A moment bootstrap for the spinless t–V model on the zigzag ladder at n = 1/2

Spinless fermions move on an infinite one-dimensional lattice. The bonds are of two types:
  α (first neighbours): j–(j+1), with t = 1
  β (second neighbours): j–(j+2), with t = −1
Each site has four bonds.

  H = Σ_bonds [−t T_ij + V q_i q_j],

with T_ij = c†_i c_j + h.c. and q_i = n_i − ½. Here V = 1.5. There are n = 1/2 fermions per site, and e is the ground-state energy per site. Which families of operators raise the lower bound on e most?

Bounds on e are rounded outwards (lower ones down, upper ones up), and a tiny safety margin can shift even round values. Gaps and percentages come from the rounded bounds.

For any operators O_a, the matrix ⟨O_a† O_b⟩ is positive semidefinite. The expectation values (moments) of a ground state averaged over the symmetries of H obey this. So the least energy of all symmetric moments that do, and that have the given density, is a lower bound, which a sum of squares certifies. The equation of motion
  [c_2, H] = [c_0 + c_4] − [c_1 + c_3] + 1.5 [q_0 + q_1 + q_3 + q_4] c_2
suggests which O to try.

Positive density matrices on single bonds, kept throughout, give e ≥ −2.7501. At that optimum the amplitudes g = ⟨c†_i c_j⟩ around a site have Σg² = 4 × 0.500² ≈ 1.000, above Pauli's limit ⟨n⟩(1 − ⟨n⟩) = 0.500 × 0.500 ≈ 0.250. Operators are taken from windows: those of radius 0 to 9, counted in bonds, around the sites 0 1 2 3 4 5 hold 6, 10, 14, 18, …, 38 and 42 sites. Taking as O every c_i and c†_i in the largest window gives −1.5477. With windows of radius 0, 1, 2, 3, 5, 8 and 9 this bound is −1.6057, −1.5729, −1.5600, −1.5552, −1.5505, −1.5481 and −1.5477.

Upper bounds come from trial states. Uncorrelated sites, filled at random, have energy 0. A Hartree–Fock state in a quadrupled cell (densities that differ by up to 0.26 on equivalent sites) gives e ≤ −0.9268. Matrix-product states of bond dimension 16, 40 and 100 give e ≤ −0.9492, −0.9519 and −0.9524. A gap is the distance from a lower bound to −0.9524, relative to the energy 0.9524 gained over the uncorrelated sites.

Each round now tries every remaining family and keeps the best. One-site operators fill the window of radius 7, and the others that of radius 6, which has 57 bonds. Here a pair i, j is a bond; a triple i, j, k is any three connected sites; l is two bonds from i. Adjoints are included. The 6-site ρ is the density matrix of the sites 0 1 2 3 4 5. A ground state also has ⟨[H, O]⟩ = 0, which is tried for number-conserving O of low degree whose equation needs no new moments. Each entry is the rise of the rounded lower bound, in percent of the distance 0.5953 from −1.5477 to the upper bound, and 0 stands for anything under 0.05.
family | new moments at first | round 1 | round 2 | round 3 | round 4
{n_i, c†_i c_j} | 250 | 85.9 | 0 | 0 | 0.5
c_i c_j | 83 | 65.5 | 0 | 0 | 0
q_i c_j | 399 | 92.2 | kept | kept | kept
q_i q_j | 80 | 63.0 | 0 | 0 | 0
c_i c_j c_k | 299 | 63.0 | 0.1 | 0 | 0
c†_i c_l | 151 | 0 | 0 | 0 | 0
c_i c_l | 79 | 0 | 0 | 0 | 0
q_i c_l | 379 | 6.8 | 3.1 | kept | kept
6-site ρ | 199 | 90.8 | 2.6 | 0.5 | kept
⟨[H, O]⟩ = 0 | 0 | no equations | no equations | no equations | 0.1
Once 6-site ρ is in, the gain from {n_i, c†_i c_j} grows from 0% to 0.5%. Most of what 6-site ρ offered in round 1 is also supplied by q_i c_j. Most of what {n_i, c†_i c_j} offered in round 1 is also supplied by q_i c_j.

In the ladder each row adds to those above it. The last columns are some uncertified means at one optimum. Sums and limits use their unrounded values.
added | moments | largest matrix | seconds for this solve alone | lower bound | gap | T_ij on α | q_i q_j on α | T_ij on β | q_i q_j on β | Σg² | Pauli's limit
bonds only | 5 | 2 | <0.1 | −2.7501 | 189% | 1.000 | −0.250 | −1.000 | −0.250 | 1.000 | 0.250
c_i | 44 | 42 | <0.1 | −1.5477 | 63% | 0.318 | −0.250 | −0.480 | −0.250 | 0.166 | 0.250
q_i c_j | 443 | 156 | 3 | −0.9991 | 4.9% | 0.284 | −0.041 | −0.469 | −0.123 | 0.150 | 0.250
q_i c_l | 1192 | 262 | 15 | −0.9806 | 3.0% | 0.277 | −0.035 | −0.474 | −0.118 | 0.151 | 0.250
6-site ρ | 1332 | 262 | 14 | −0.9779 | 2.7% | 0.273 | −0.033 | −0.482 | −0.115 | 0.153 | 0.250
{n_i, c†_i c_j} | 1552 | 262 | 18 | −0.9748 | 2.4% | 0.267 | −0.032 | −0.491 | −0.112 | 0.156 | 0.250

From the bound −0.9748 after round 4, leaving out c_i costs 0.0169; q_i c_j costs 0.0083; q_i c_l costs 0.0067; 6-site ρ costs 0.0056; {n_i, c†_i c_j} costs 0.0031.

The gap 0.0224 of the best bound splits among the terms of H by the difference of their uncertified means:
term | coefficient per site | mean in the bound | in the best trial state | part of the gap
T_ij on α bonds | −1 | 0.26719 | 0.27113 | −0.004
q_i q_j on α bonds | 1.5 | −0.03247 | −0.03082 | 0.002
T_ij on β bonds | 1 | −0.49058 | −0.49444 | −0.004
q_i q_j on β bonds | 1.5 | −0.11221 | −0.09378 | 0.028

Result: −0.9748 ≤ e ≤ −0.9524, a gap of 2.4%. The best mean-field energy found, −0.9268, is too high by 0.0256 to 0.0480.